Two-electron density-matrix bounds for BrCF, (8e, 6o)

The model geometry is Cs, with these bond lengths in Å: C–F 1.28; C–Br 1.93. Angle: Br–C–F 107°. H is the Coulomb Hamiltonian of 8 electrons in the 6 natural orbitals of a ¹A′ CASSCF/cc-pVTZ solution, with 21 inner orbitals (17 a′, 4 a″) kept full. This finite model is defined by its integrals in double precision, and its lower bounds say nothing about the continuum.

Orbitals (Cs labels; main atomic weights):
1 (a″): F 2pπ
2 (a″): π(C–Br); Br 4p 87%, C 2p 11%
3 (a′): σ(C–Br); Br 4p 51%, C 2s 28%
4 (a′): on C; C 2p 44%, C 2s 42%
5 (a″): π*(C–F, C–Br); C 2p 82%
6 (a′): σ*(C–Br); C 2p 47%, Br 4p 35%

The determinant Φ with occupations |222200⟩ lies at −2709.7120 hartree. E is H's lowest singlet eigenvalue, in millihartree (mEh) from there, and −E will be called the correlation energy. How closely does each positivity condition bound E, and what does it forbid?

Energy bounds are rounded outwards (lower ones down, upper ones up). The gaps and percentages that follow come from the printed numbers, and are rounded down where marked ≥.

⟨H⟩ is linear in the one- and two-electron density matrices (the moments), so its minimum under conditions that every state obeys is a lower bound, here certified in interval arithmetic. The minimizing moments are called the optimum. With annihilators a, occupations n = a†a and their total N, ⟨B†B⟩ ≥ 0 for any linear combination B of monomials aa (D), a†a† (Q) or a†a (G). For aaa (T1) or a†aa (T2), the three-electron terms cancel in ⟨B†B + BB†⟩ ≥ 0. The moments are spin-invariant, and obey the sum rules ⟨X(N − 8)⟩ = ⟨XS_z⟩ = 0 for X = 1 or a†a. So the 8 electrons form 10 singlet and 18 triplet pairs, and the 4 holes 3 and 3. The 201 distinct moments fill blocks of these sizes.
operators | A′ | A″
D, Q, spin 0 | 12 | 9
D, Q, spin 1 | 6 | 9
G, spin 0 | 18 | 18
G, spin 1 | 18 | 18
T1, spin 1/2 | 35 | 35
T1, spin 3/2 | 10 | 10
T2, spin 1/2 | 108 | 108
T2, spin 3/2 | 45 | 45

H couples Φ by V = 82 mEh to a function with occupations |222020⟩ that lies Δ = 412 above it, so those two alone reach about Δ/2 − √(V² + Δ²/4) = −16. Full CI (57 ¹A′ functions) gives a state Ψ with the leading weights |222200⟩ 0.938, |222020⟩ 0.026, |220202⟩ 0.0077, |212111⟩ 0.0055, |221120⟩ 0.0053, |211211⟩ 0.0048 and occupations 1.999, 1.986, 1.967, 1.923, 0.080, 0.046. Ψ proves E ≤ −52.4437 and is numerically exact, so a lower bound's gap to that is its own slack. Among cheaper upper bounds, CISD (25 functions) gives −49.9 and CISDT (45 functions) gives −51.43.

In the ladder, Pauli caps each spin orbital at one electron. An eigenvalue is the least value of a condition's mean square over B with coefficients of norm 1, and the last column has those below −10⁻⁵ of the next two conditions, at each optimum.
conditions | E ≥ | gap | gap over −E | seconds | eigenvalues
D | −3750 | 3697.5563 | 7051% | 0.05 | Q −3.0, G −12
D+Pauli | −2613 | 2560.5563 | 4882% | 0.06 | Q −1.0, G −6.0
DQ | −124.7 | 72.2563 | 138% | 0.08 | G −0.38, T1 −0.17
DG | −71.12 | 18.6763 | 36% | 0.1 | Q −0.059, T1 −0.033
DQG | −54.57 | 2.1263 | 4.1% | 0.2 | T1 −0.0032, T2 −0.0056
DQG+T1 | −53.470 | 1.0263 | 2.0% | 0.3 | T2 −0.0014
DQG+T2 | −52.4856 | 0.0419 | 0.080% | 1.0 | –
DQG+T1+T2 | −52.4856 | 0.0419 | 0.080% | 1.2 | –

D alone lets orbital 3 [σ(C–Br)] hold 3.90 electrons, and Pauli closes 31% of the D gap.

The D+Pauli optimum violates Q, for example on orbital 1 [F 2pπ]. For B = a†₁↑a†₁↓, B†B = (1−n₁↑)(1−n₁↓) = 1 − n₁↑ − n₁↓ + n₁↑n₁↓ has the mean 0.001 in Ψ, but −0.999 in that optimum. In all, Q closes 97% of the D+Pauli gap. Imposing this inequality alone gives E ≥ −2347, or 11% of the gain from Q.

The DQ optimum violates G, for example on orbitals 2 [π(C–Br)], 4 [on C], 5 [π*(C–F, C–Br)] and 6 [σ*(C–Br)]. Take B₁ = a†₅↑a₂↑, B₂ = a†₄↑a₆↑ and B₃ = a†₄↓a₆↓.
rounded mean of | Ψ | DQ
B₁†B₁ = n₂↑(1−n₅↑) = n₂↑ − n₂↑n₅↑ | 0.960 | 0.866
B₂†B₂ = (1−n₄↑)n₆↑ = n₆↑ − n₄↑n₆↑ | 0.010 | 0.051
B₃†B₃ = (1−n₄↓)n₆↓ = n₆↓ − n₄↓n₆↓ | 0.010 | 0.051
B₁†B₂ = a†₂↑a₅↑a†₄↑a₆↑ = a†₂↑a†₄↑a₆↑a₅↑ | 0.033 | 0.207
B₁†B₃ = a†₂↑a₅↑a†₄↓a₆↓ = a†₂↑a†₄↓a₆↓a₅↑ | 0.038 | 0.221
B₂†B₃ = a†₆↑a₄↑a†₄↓a₆↓ = −a†₄↓a†₆↑a₆↓a₄↑ | 0.003 | −0.001
For B = B₁ − 2B₂ − 2B₃, the last column gives ⟨B†B⟩ = 0.866 + 4×0.051 + 4×0.051 − 4×0.207 − 4×0.221 − 8×0.001 = −0.446, against 0.780 in Ψ. In all, G closes 97% of the DQ gap. Imposing this 3×3 block alone gives E ≥ −119.4, or 7.6% of the gain from G. All of G on these 4 orbitals gives E ≥ −94.1, or 44% of that gain.

The DG optimum violates Q, for example on orbitals 4 [on C] and 5 [π*(C–F, C–Br)]. Take B₁ = a†₅↑a†₅↓ and B₂ = a†₄↑a†₄↓.
rounded mean of | Ψ | DG
B₁†B₁ = (1−n₅↑)(1−n₅↓) = 1 − n₅↑ − n₅↓ + n₅↑n₅↓ | 0.955 | 0.933
B₂†B₂ = (1−n₄↑)(1−n₄↓) = 1 − n₄↑ − n₄↓ + n₄↑n₄↓ | 0.031 | 0.010
B₁†B₂ = a₅↓a₅↑a†₄↑a†₄↓ = a†₄↑a†₄↓a₅↓a₅↑ | −0.157 | −0.156
In the last column the cross term's size exceeds the Cauchy–Schwarz limit √(0.933×0.010) = 0.097. For B = B₁ + 5B₂, ⟨B†B⟩ = 0.933 + 25×0.010 − 10×0.156 = −0.377, against 0.160 in Ψ. In all, Q closes 89% of the DG gap. Imposing this 2×2 block alone gives E ≥ −70.66, or 2.8% of the gain from Q. All of Q on these 2 orbitals gives E ≥ −70.66, or 2.8% of that gain.

The DQG optimum violates T1, for example on orbitals 3 [σ(C–Br)], 4 [on C] and 6 [σ*(C–Br)]. Take B₁ = a₆↑a₃↓a₃↑ and B₂ = a₆↑a₄↑a₃↓ (braces are anticommutators).
rounded mean of | Ψ | DQG
{B₁†, B₁} = n₃↑n₃↓n₆↑ + (1−n₃↑)(1−n₃↓)(1−n₆↑) = 1 − n₃↑ − n₃↓ − n₆↑ + n₃↑n₃↓ + n₃↑n₆↑ + n₃↓n₆↑ | 0.0087 | 0.0088
{B₂†, B₂} = n₃↓n₄↑n₆↑ + (1−n₃↓)(1−n₄↑)(1−n₆↑) | 0.0076 | 0.0043
{B₁†, B₂} = −[n₃↓n₆↑ − (1−n₃↓)(1−n₆↑)]a†₃↑a₄↑ = (1 − n₃↓ − n₆↑)a†₃↑a₄↑ | 0.0071 | 0.0077
In the last column the cross term's size exceeds the Cauchy–Schwarz limit √(0.0088×0.0043) = 0.0062. For B = B₁ − B₂, ⟨B†B + BB†⟩ = 0.0088 + 0.0043 − 2×0.0077 = −0.0023, against 0.0021 in Ψ. In all, T1 closes 52% of the DQG gap. Imposing this 2×2 block alone gives E ≥ −54.48, or 8.2% of the gain from T1. All of T1 on these 3 orbitals gives E ≥ −54.438, or 12% of that gain.

The DQG optimum violates T2, for example on orbitals 3 [σ(C–Br)], 4 [on C] and 5 [π*(C–F, C–Br)]. Take B₁ = a†₃↓a₅↓a₄↑ and B₂ = a†₃↓a₅↓a₃↑.
rounded mean of | Ψ | DQG
{B₁†, B₁} = (1−n₃↓)n₄↑n₅↓ + n₃↓(1−n₄↑)(1−n₅↓) = n₃↓ − n₃↓n₄↑ − n₃↓n₅↓ + n₄↑n₅↓ | 0.0080 | 0.0073
{B₂†, B₂} = n₃↑(1−n₃↓)n₅↓ + (1−n₃↑)n₃↓(1−n₅↓) | 0.0070 | 0.0036
{B₁†, B₂} = [(1−n₃↓)n₅↓ − n₃↓(1−n₅↓)]a†₄↑a₃↑ = −(n₃↓ − n₅↓)a†₄↑a₃↑ | 0.0055 | 0.0067
In the last column the cross term's size exceeds the Cauchy–Schwarz limit √(0.0073×0.0036) = 0.0051. For B = B₁ − B₂, ⟨B†B + BB†⟩ = 0.0073 + 0.0036 − 2×0.0067 = −0.0025, against 0.0040 in Ψ. In all, T2 closes 98% of the DQG gap. Imposing this 2×2 block alone gives E ≥ −54.49, or 3.8% of the gain from T2. All of T2 on these 3 orbitals gives E ≥ −54.161, or 20% of that gain.

The DQG+T1 optimum violates T2, for example on orbitals 3 [σ(C–Br)] and 4 [on C]. Take B₁ = a†₄↓a₄↑a₃↑ and B₂ = a†₃↓a₄↑a₃↑.
rounded mean of | Ψ | DQG+T1
{B₁†, B₁} = n₃↑n₄↑(1−n₄↓) + (1−n₃↑)(1−n₄↑)n₄↓ = n₄↓ + n₃↑n₄↑ − n₃↑n₄↓ − n₄↑n₄↓ | 0.00286 | 0.00321
{B₂†, B₂} = n₃↑(1−n₃↓)n₄↑ + (1−n₃↑)n₃↓(1−n₄↑) | 0.00248 | 0.00209
{B₁†, B₂} = −[n₃↑n₄↑ − (1−n₃↑)(1−n₄↑)]a†₃↓a₄↓ = (1 − n₃↑ − n₄↑)a†₃↓a₄↓ | 0.00262 | 0.00286
In the last column the cross term's size exceeds the Cauchy–Schwarz limit √(0.00321×0.00209) = 0.00259. For B = B₁ − B₂, ⟨B†B + BB†⟩ = 0.00321 + 0.00209 − 2×0.00286 = −0.00042, against 0.00010 in Ψ. In all, T2 closes 96% of the DQG+T1 gap. Imposing this 2×2 block alone gives E ≥ −53.436, or 3.5% of the gain from T2. All of T2 on these 2 orbitals gives E ≥ −53.436, or 3.5% of that gain.

The optima's moments, here and above, are uncertified. In this selection, n with no arrow counts both spins, and S is an orbital's spin.
rounded mean of | Ψ | DQG+T1+T2 | DQG+T1 | DQG | DQ
n₁ | 1.999 | 1.999 | 1.998 | 1.998 | 1.992
n₂ | 1.986 | 1.986 | 1.983 | 1.983 | 1.785
n₃ | 1.967 | 1.967 | 1.967 | 1.964 | 1.943
n₄ | 1.923 | 1.923 | 1.920 | 1.917 | 1.861
n₅ | 0.080 | 0.080 | 0.083 | 0.088 | 0.268
n₆ | 0.046 | 0.046 | 0.049 | 0.050 | 0.151
a†₅↑a†₅↓a₄↓a₄↑ | −0.157 | −0.157 | −0.158 | −0.162 | −0.124
a†₆↑a†₆↓a₃↓a₃↑ | −0.089 | −0.089 | −0.092 | −0.103 | −0.135
a†₆↑a†₆↓a₄↓a₄↑ | −0.067 | −0.067 | −0.070 | −0.070 | −0.176
S₂·S₅ | −0.008 | −0.008 | −0.008 | −0.009 | −0.092
S₃·S₄ | −0.007 | −0.007 | −0.007 | −0.004 | −0.017

So −52.4856 ≤ E ≤ −52.4437. CISD provably holds at least 49.9/54.57 ≥ 91.4% of the correlation energy by DQG, and 49.9/52.4856 ≥ 95.0% by DQG+T1+T2.